Josephson array at offset charge 1/2 on the strained honeycomb lattice: moment bootstrap

On the infinite strained honeycomb lattice (zigzag chains, joined by vertical bonds), each site has a phase θ and an integer charge n = −i∂/∂θ. A site has 2 zigzag bonds and 1 vertical bond. With ν = n − 1/2 and θ_ij = θ_i − θ_j,
H = ½ Σ ν_i² + 0.2 Σ_⟨ij⟩ ν_i ν_j − 0.05 Σ_zigzag cos θ_ij − 0.1 Σ_vertical cos θ_ij.
Bound the ground-state energy per site, e.

Bounds and proved ranges are rounded outwards (lower ends down, upper ends up). Gaps come from the rounded bounds.

A first lower bound is an uncertainty relation. Let C + iS = 0.05 Σ_zigzag exp i(θ − θ_j) + 0.1 exp i(θ − θ_vertical) around a site, so that C² + S² ≤ 0.04. For A = ν − i(1.8)S, A†A ≥ 0 reads ν² ≥ 1.8C − 3.24S². Using 2ν_i ν_j ≥ −ν_i² − ν_j², a site's energy is at least 0.2ν² − ½C ≥ 0.648C² − 0.14C − 0.02592, so e ≥ −0.034. Using instead ν² ≥ 1/4 and C ≤ 0.2 gives −0.05.

Trial states give the upper bounds 0.0501 from a mean-field product with ⟨n⟩ = 0.00 to 1.00 and |⟨exp iθ⟩| = 0.00; 0.0454 from a product of clusters of 4 sites.

The bootstrap works with the moments of a large periodic lattice's ground state, which stays a ground state when averaged over the space group, complex conjugation, the global phase and (θ, ν) → (−θ, −ν). Let 1 be a neighbour of site 0 across a zigzag bond and 2 be a neighbour across a vertical bond, and average over the choices. Products are Weyl-ordered. Then
e = ½⟨ν²⟩ + 0.2⟨ν₀ν₁⟩ + 0.1⟨ν₀ν₂⟩ − 0.05⟨cos(θ₀ − θ₁)⟩ − 0.05⟨cos(θ₀ − θ₂)⟩.
Minimizing this under constraints that the ground state obeys gives a lower bound. For any operators O, the matrix ⟨O†O′⟩ is positive (positivity), and ⟨[H, O]⟩ = 0 (stationarity). As no O can lower the energy, the matrix G(O, O′) = ½⟨O†[H, O′] + O′†[H, O]⟩ is positive too (stability). For example,
G(ν, ν) = 0.05⟨cos(θ₀ − θ₁)⟩ + 0.05⟨cos(θ₀ − θ₂)⟩
G(exp(iθ), exp(iθ)) = 1/2

The first rung is positivity for the operators 1, ν₀, and ν_j and exp ±iθ_0j for the 3 neighbours j of site 0. Later rungs add stationarity and stability, which grow with the moments in use, and these groups of operators (not counting any that the first rung has):
phases (19 operators): exp iθ within three steps
far (51 operators): ν and exp iθ_ij on bonds with an end within two steps
two-step (18 operators): exp iθ_ik for two-step paths ijk that contain site 0
doubles (24 operators): exp 2iθ_ij on bonds at site 0, and exp ±i(θ_ji + θ_jk) for paths ijk that contain site 0
kicks (20 operators): exp iθ_i times 1, ν_i, ν_j or exp iθ_ij on the same bonds
currents (12 operators): ν_i exp ±iθ_ij there
integers: ⟨O†N(N − 1)O′⟩ is positive for phase factors O, as N = n₀ or n₀ + n_j is a whole number
Each dual certificate is checked in interval arithmetic. Its residual is controlled by a priori bounds from ⟨ν²⟩ ≤ 1.6, which holds because e is at most the energy of n = 0.

Each row keeps the earlier constraints. Where there was a choice, the first column shows the gap that each candidate would leave, and the best was taken. Gaps to 0.0454 are relative to the best trial state's gain over the state n = 0, which is 0.2 − 0.0454 = 0.1546.
gap if added | added | moments | largest matrix | e ≥ | gap | seconds (other candidates excluded)
– | first rung | 13 | 11 | −0.0154 | 39% | 0.01
phases 39%, far 38%, two-step 37%, doubles 35%, kicks 34%, currents 34%, integers 15%, stationarity 39%, stability 39% | integers | 57 | 11 | 0.0218 | 15% | 0.02
phases 15%, far 12%, two-step 14%, doubles 10%, kicks 10%, currents 12%, stationarity 15%, stability 15% | kicks | 72 | 20 | 0.0298 | 10% | 0.03
phases 9.5%, far 7.3%, two-step 9.5%, doubles 10%, currents 10%, stationarity 10%, stability 10% | far | 160 | 62 | 0.0341 | 7.3% | 0.08
phases 7.2%, two-step 7.0%, doubles 7.0%, currents 7.1%, stationarity 7.2%, stability 7.3% | doubles | 332 | 86 | 0.0346 | 7.0% | 0.2
phases 6.8%, two-step 6.0%, currents 6.1%, stationarity 7.0%, stability 7.0% | two-step | 546 | 104 | 0.0362 | 6.0% | 0.4
phases 5.9%, currents 5.2%, stationarity 6.0%, stability 6.0% | currents | 576 | 116 | 0.0373 | 5.2% | 0.9
phases 5.2%, stationarity 5.2%, stability 5.2% | stationarity | 576 | 116 | 0.0374 | 5.2% | 0.7
phases 5.2%, stability 5.2% | phases | 597 | 116 | 0.0374 | 5.2% | 0.7
– | stability | 1523 | 116 | 0.0374 | 5.2% | 4
The last rung has 118 stationarity equations. Its gap is 33% without integers, 7.4% without far, 6.0% without doubles, 5.8% without currents, 5.6% without two-step and still 5.2% without any one of stationarity, kicks, phases or stability.

Some optimal moments of the first and last rungs follow. They are uncertified, and quantities at an optimum use their unrounded values. Extremizing a moment on the last rung, with the energy held below the best trial state's, proves a range for it. A dash marks a first-rung moment that isn't in e, or a range that wasn't calculated.
moment | first rung | last rung | proved range
⟨ν²⟩ | 0.033 | 0.250 | 0.249 to 0.291
⟨cos(θ₀ − θ₁)⟩ | 0.28 | 0.22 | 0.007 to 0.39
⟨cos(θ₀ − θ₂)⟩ | 0.29 | 0.31 | 0.03 to 0.48
⟨ν₀ν₁⟩ | −0.009 | −0.197 | –
⟨cos(2θ₀ − 2θ₁)⟩ | – | −0.015 | –
In all, 0.0374 ≤ e ≤ 0.0454.

With integers, kicks, far, doubles and two-step added, at other Josephson couplings:
factor | e ≥ | trial state's e | ⟨ν²⟩
1/4 | 0.04925 | 0.04971 | 0.2499 to 0.2523
1/2 | 0.0468 | 0.0489 | 0.2499 to 0.2599
2 | −0.002 | 0.032 | 0.24 to 0.43
4 | −0.100 | −0.048 | 0.24 to 0.62